Classical spins with pseudo-dipolar terms on the pyrochlore lattice, with J₁, J₂, P₂ and J₃

The infinite pyrochlore lattice has sites (0,0,0), (1,1,0), (1,0,1), (0,1,1), repeated with periods (2,2,0), (2,0,2) and (0,2,2), with metric R² = x² + y² + z². Each site has a classical unit vector S in three dimensions, and each pair of class 1 has the energy J₁ S·S′, each pair of class 2 has the energy J₂ S·S′ + P₂(n·S)(n·S′) and each pair of class 3 has the energy J₃ S·S′. For the separation (x, y, z) from S to S′, n is the shortest integer vector along it.

class | R² | example | pairs per site
1 | 2 | (0,0,0) to (1,1,0) | 3
2 | 6 | (0,0,0) to (2,−1,1) | 6
3 | 8 | (0,0,0) to (−2,2,0), no site at its midpoint | 3

Bound the ground-state energy per site, E₀, for (J₁, J₂, P₂, J₃) = (−6, −1, −2, −1), (−2, −1, 2, −2), (3, −3, 1, 1) and (6, −2, −2, −1).

Decimal bounds are rounded outwards (lower ones down, upper ones up). Gaps come from the printed bounds.

The Luttinger–Tisza method relaxes |S| = 1 on every site to ⟨|S|²⟩ = 1 on average. The energy is then a quadratic form in Fourier modes, so E₀ ≥ min λ(k), where λ is the lowest eigenvalue of Λ = ½ Σ M e^(ik·r), summed over the separations r from one sublattice to another, with M the matrix of a bond S·MS′. Here k·r = ux + vy + wz, and the sublattices are those of (0,0,0), (0,1,1), (1,0,1) and (1,1,0). The entries of Λ are too long to list.

Symmetric points of the zone, with some exact eigenvalues, are:
k₁ = (0°, 0°, 0°): 3J₃ − J₁ − 2J₂ − 10P₂ (×3), 2P₂ + 3J₃ − J₁ − 2J₂ (×2), 8P₂ + 3J₃ − J₁ − 2J₂, and six more
k₂ = (90°, 0°, 0°): J₁ − 2J₂ − 8P₂ − J₃ (×2), J₁ − 2J₂ − 4P₂ − J₃ (×2), J₁ − 2J₂ − J₃ (×2), 2J₂ − J₁ − J₃ (×2), 2J₂ + 4P₂ − J₁ − J₃ (×2), 2J₂ + 8P₂ − J₁ − J₃ (×2)
k₃ = (90°, 45°, 0°)
k₄ = (45°, 45°, 45°): −J₁ − 8P₂ − J₃, 3J₃ (×3), and eight more

For (−6, −1, −2, −1), the largest singular value of M is 6 in class 1, 13 in class 2 and 1 in class 3, so term by term E₀ ≥ −3·6 − 6·13 − 3·1 = −99.
In floating point, λ = −51.4674, −11, −11.6332, −23.1145 at the symmetric points. The least found is −51.4674, at k₁. A grid of N steps along each reciprocal period misses at most B(2π/N)²/8, where B sums bounds on Λ's second derivatives in those phases. With B = 102, the grids N = 8, 64, 8192 (refined only where needed, in interval arithmetic) each have the least λ = −51.46738, and so prove E₀ ≥ −59.4, −51.60, −51.4674, in 2 s.
Noncoplanar spins with periods (2,2,0), (2,0,2), (0,2,2), pointing along [116,−1993,116] at (0,0,0); [116,−1993,−116] at (1,1,0); [−116,−1993,−116] at (1,0,1); [−116,−1993,116] at (0,1,1), have energies per site, coupling by coupling, of (−17.83849, −5.94616, −24.68272, −3) and E ≤ −51.4673. So −51.4674 ≤ E₀ ≤ −51.4673. Relative to the size of the upper bound, the gaps were 92% (terms) and 0.00019% (Luttinger–Tisza, all from the grid and rounding).

For (−2, −1, 2, −2), the largest singular value of M is 2 in class 1, 11 in class 2 and 2 in class 3, so term by term E₀ ≥ −3·2 − 6·11 − 3·2 = −78.
Here λ = −22, −14, −20.2781, −23.7631 at the symmetric points. The least found is −25.1628, at k = (58.5°, 58.5°, 0°). With B = 90, the grids N = 8, 64, 8192 have the least λ = −24.9362, −25.1570, −25.16279, and so prove E₀ ≥ −31.9, −25.27, −25.1628, in 30 s. The eigenvector there would need |S|² = (1.21, 0.79, 0.79, 1.21) on the sublattices.
Noncoplanar spins, optimized in the 12-site cell with periods (2,0,2), (0,4,0), (−2,2,4) (directions not listed), have energies (−1.8505, 1.3582, −24.3629, 0.5620) and E ≤ −24.2932. So −25.1628 ≤ E₀ ≤ −24.2932. The gaps were 221% (terms) and 3.6% (Luttinger–Tisza).

For (3, −3, 1, 1), the largest singular value of M is 3 in class 1, 3 in class 2 and 1 in class 3, so term by term E₀ ≥ −3·3 − 6·3 − 3·1 = −30.
Here λ = −4, −10, −9.5581, −12 at the symmetric points. The least found is −12, at k₄. With B = 183/4, the grids N = 8, 64, 8192 each have the least λ = −12, and so prove E₀ ≥ −15.6, −12.056, −12.0001, in 20 s. The eigenvector at (45°, 45°, 45°) would need |S|² = (0, 4/3, 4/3, 4/3) on the sublattices.
Noncoplanar spins, optimized in the 32-site cell with periods (4,4,0), (4,0,4), (0,4,4) (directions not listed), have energies (−2.9668, −2.3440, −4.8024, −0.9953) and E ≤ −11.1085. So −12.0001 ≤ E₀ ≤ −11.1085. The gaps were 170% (terms) and 8.0% (Luttinger–Tisza).

For (6, −2, −2, −1), the largest singular value of M is 6 in class 1, 14 in class 2 and 1 in class 3, so term by term E₀ ≥ −3·6 − 6·14 − 3·1 = −105.
Here λ = −22.0997, −25, −22.8951, −18.1408 at the symmetric points. The least found is −27.8641, at k = (59.1°, 59.1°, 0°). With B = 219/2, the grids N = 8, 64, 8192 have the least λ = −27.3725, −27.8641, −27.8641, and so prove E₀ ≥ −35.9, −28.00, −27.8642, in 20 s. The eigenvector there would need |S|² = (1.70, 0.30, 0.30, 1.70) on the sublattices.
Collinear spins with periods (2,0,2), (2,0,−2), (0,4,0), pointing along [0,−1,0] at (0,0,0), (0,1,1), (3,3,0), (3,2,1); [0,1,0] at (1,1,0), (1,0,1), (2,2,0), (2,3,1), have energies (−6, −4, −16, 1) and E = −25. So −27.8642 ≤ E₀ ≤ −25. The gaps were 320% (terms) and 11% (Luttinger–Tisza).